Bounds on the spin states of ions of spin 1 and 3/2 joined by a ligand at 80°

The cluster has seven orbitals and nine electrons, with model parameters in eV:
- ion A: orbitals d₁ and d₂ at ε = −10; U = 8, J = 1
- ligand L: orbitals x and y at ε = −6; U = 4, J = 1.2
- ion B: orbitals d₁, d₂ and d₃ at ε = −16; U = 8, J = 1
Each atom has Σ εᵢnᵢ + U Σ nᵢ↑nᵢ↓, plus Kanamori's (U − 5J/2)nᵢnⱼ − 2J Sᵢ·Sⱼ + J(c†ᵢ↑c†ᵢ↓cⱼ↓cⱼ↑ + h.c.) for each pair of its orbitals. The hopping −t Σσ (c†ᵢσ cⱼσ + h.c.) has t = 0.51 for A(d₁)–L(x); t = −0.51 for B(d₁)–L(x); t = 0.61 for A(d₁)–L(y) and B(d₁)–L(y); t = 0.1 for A(d₁)–B(d₁).

E(S) is this finite model's lowest energy with total spin S, measured from −60 eV, the rounded minimum without hopping. Which spin is lowest, and how much of the Hilbert space does a proof need?

Bounds are rounded outwards (lower ones down, upper ones up, after a tiny safety margin that can shift even round values). Differences and percentages come from the printed numbers.

Write n(s) for an atom with n electrons and spin s. The atomic multiplets used below are
- A: 1(1/2) at −10; 2(1) at −15; 2(0) at −13; 3(1/2) at −11
- L: 2(1) at −11.6; 2(0) at −9.2 and −6.8; 3(1/2) at −12; 4(0) at −12
- B: 2(1) at −27; 3(3/2) at −33; 3(1/2) at −30; 4(1) at −29; 4(0) at −27

Sort the states of spin S into classes by the multiplet on each atom. If a state's parts have lengths xₖ, then ⟨H⟩ ≥ Σ fₖxₖ² − 2Σ τₖₗxₖxₗ, where fₖ is class k's atomic energy and τₖₗ, for l < k, is the norm of the hopping between two classes. So this comparison matrix's lowest eigenvalue bounds E(S) from below. H also conserves the parity of the electron count in each of {A(d₁), L(x), L(y), B(d₁)}, A(d₂), B(d₂) and B(d₃), so each parity sector can have its own matrix, and E(S) is at least the least of their bounds. Numerically a lowest state lies in (even, odd, odd, odd) for S = 1/2, 3/2 and 5/2. There the matrix has 19 classes for S = 1/2, 14 classes for S = 3/2 and four classes for S = 5/2, of which the table lists the main ones.

class | A L B | f | τ to earlier rows, S = 1/2 | τ to earlier rows, S = 3/2 | τ to earlier rows, S = 5/2 | x² at the bound, S = 5/2 | true weight
1 | 2(1) 4(0) 3(3/2) | 0 | – | – | – | 0.928 | 0.931
2 | 2(0) 4(0) 3(3/2) | 2 | no such state | – | no such state | – | –
3 | 2(1) 4(0) 3(1/2) | 3 | – | – | no such state | – | –
4 | 2(1) 3(1/2) 4(1) | 4 | 0.795 to 1, 0.795 to 3 | 0.795 to 1, 0.795 to 3 | 0.795 to 1 | 0.036 | 0.034
5 | 3(1/2) 3(1/2) 3(3/2) | 4 | 0.795 to 1, 0.0577 to 4 | 0.795 to 1, 0.795 to 2, 0.100 to 4 | 0.795 to 1, 0.100 to 4 | 0.035 | 0.034
6 | 2(0) 4(0) 3(1/2) | 5 | – | no such state | no such state | – | –
7 | 2(0) 3(1/2) 4(1) | 6 | 0.0817 to 5, 0.795 to 6 | 0.795 to 2, 0.0817 to 5 | no such state | – | –
8 | 2(1) 3(1/2) 4(0) | 6 | 0.795 to 3 | 0.795 to 3 | no such state | – | –
9 | 3(1/2) 3(1/2) 3(1/2) | 7 | 0.795 to 3, 0.100 to 4, 0.795 to 6, 0.0577 to 7, 0.100 to 8 | 0.795 to 3, 0.0817 to 4, 0.0577 to 7, 0.100 to 8 | no such state | – | –
10 | 3(1/2) 2(1) 4(1) | 8.4 | 0.795 to 4, 0.459 to 5, 0.689 to 7, 0.795 to 9 | 0.795 to 4, 0.795 to 5, 0.689 to 7, 0.649 to 9 | 0.795 to 4, 0.795 to 5 | 0.001 | 0.001
11 | 1(1/2) 4(0) 4(1) | 9 | 0.115 to 1, 0.0408 to 3, 0.974 to 4, 0.0707 to 6, 0.562 to 7 | 0.0913 to 1, 0.0707 to 2, 0.0817 to 3, 0.974 to 4, 0.562 to 7 | no such state | – | –
12 | 3(1/2) 4(0) 2(1) | 10 | 0.115 to 1, 0.0408 to 3, 0.918 to 5, 0.0707 to 6, 0.649 to 9 | 0.0913 to 1, 0.0707 to 2, 0.0817 to 3, 0.918 to 5, 0.649 to 9 | no such state | – | –
13 | 3(1/2) 2(0) 4(1) | 10.8 | 0.689 to 4, 0.649 to 5, 0.398 to 7, 0.459 to 9 | 0.689 to 4, 0.649 to 5, 0.398 to 7, 0.459 to 9 | no such state | – | –
14 | 3(1/2) 2(0) 4(1) | 13.2 | 0.689 to 4, 0.649 to 5, 0.398 to 7, 0.459 to 9 | 0.689 to 4, 0.649 to 5, 0.398 to 7, 0.459 to 9 | no such state | – | –

With their entries unrounded, the whole matrices' lowest eigenvalues are at least −0.34392, −0.36312 and −0.31099. Next, keep all states below a cut in f. Alone they give an upper bound. Keeping their coupling to the rest, whose own block is replaced by floors from its comparison matrix, gives a lower bound. For S = 5/2 the cuts keep 1, 1, 11, 17 and 21 of 21 states. The last row is a verified diagonalization, and the others took 2.0 s in all.

method | E(1/2) | E(3/2) | E(5/2)
classes by charge alone | ≥ −0.65419 | ≥ −0.65400 | ≥ −0.31445
classes by multiplet | ≥ −0.35949 | ≥ −0.39136 | ≥ −0.31445
classes by multiplet and parity | ≥ −0.34392 | ≥ −0.36312 | ≥ −0.31099
cut at 1 eV | [−0.344, 0.001] | [−0.364, 0.001] | [−0.311, 0.001]
cut at 3 eV | [−0.344, 0.001] | [−0.364, 0.001] | [−0.311, 0.001]
cut at 6 eV | [−0.31304, −0.29408] | [−0.31087, −0.29469] | [−0.30502, −0.29571]
cut at 10 eV | [−0.30383, −0.29806] | [−0.30427, −0.30068] | [−0.30502, −0.30501]
cut at 16 eV | [−0.30383, −0.30382] | [−0.30427, −0.30426] | [−0.30502, −0.30501]
all states | [−0.303821, −0.303820] | [−0.304269, −0.304268] | [−0.305015, −0.305014]

For S = 5/2 the multiplet bound in the sector shown misses the last row's upper end by 0.005976 eV, or 2.0% of |E(5/2)|, which measures the gain from hopping. Making the true state's couplings between classes all negative changes nothing, so the slack comes from its parts not attaining the norms and floors. The ground state is a sextet, and the quartet is 0.745 to 0.747 meV higher. Given its upper bound, the rows down to the cut at 10 eV already exclude the other spins shown. Comparing the bounds by multiplet and parity with each other would wrongly favour S = 3/2. Successive intervals from S = 1/2 are in the ratio 1 : 1.67, where a Heisenberg coupling gives 1 : 5/3 and pure double exchange gives equal ones.

With every hopping scaled, the bound by multiplet and parity and a numerical eigenvector give these brackets.

factor | E(1/2) | E(3/2) | E(5/2) | width/|E(5/2)|
0.25 | [−0.02019, −0.01984] | [−0.02022, −0.01979] | [−0.01983, −0.01972] | 0.56%
0.5 | [−0.0822, −0.0785] | [−0.0832, −0.0785] | [−0.07919, −0.07837] | 1.0%
1.5 | [−0.823, −0.651] | [−0.908, −0.653] | [−0.676, −0.657] | 2.9%
2 | [−1.567, −1.093] | [−1.747, −1.099] | [−1.146, −1.109] | 3.3%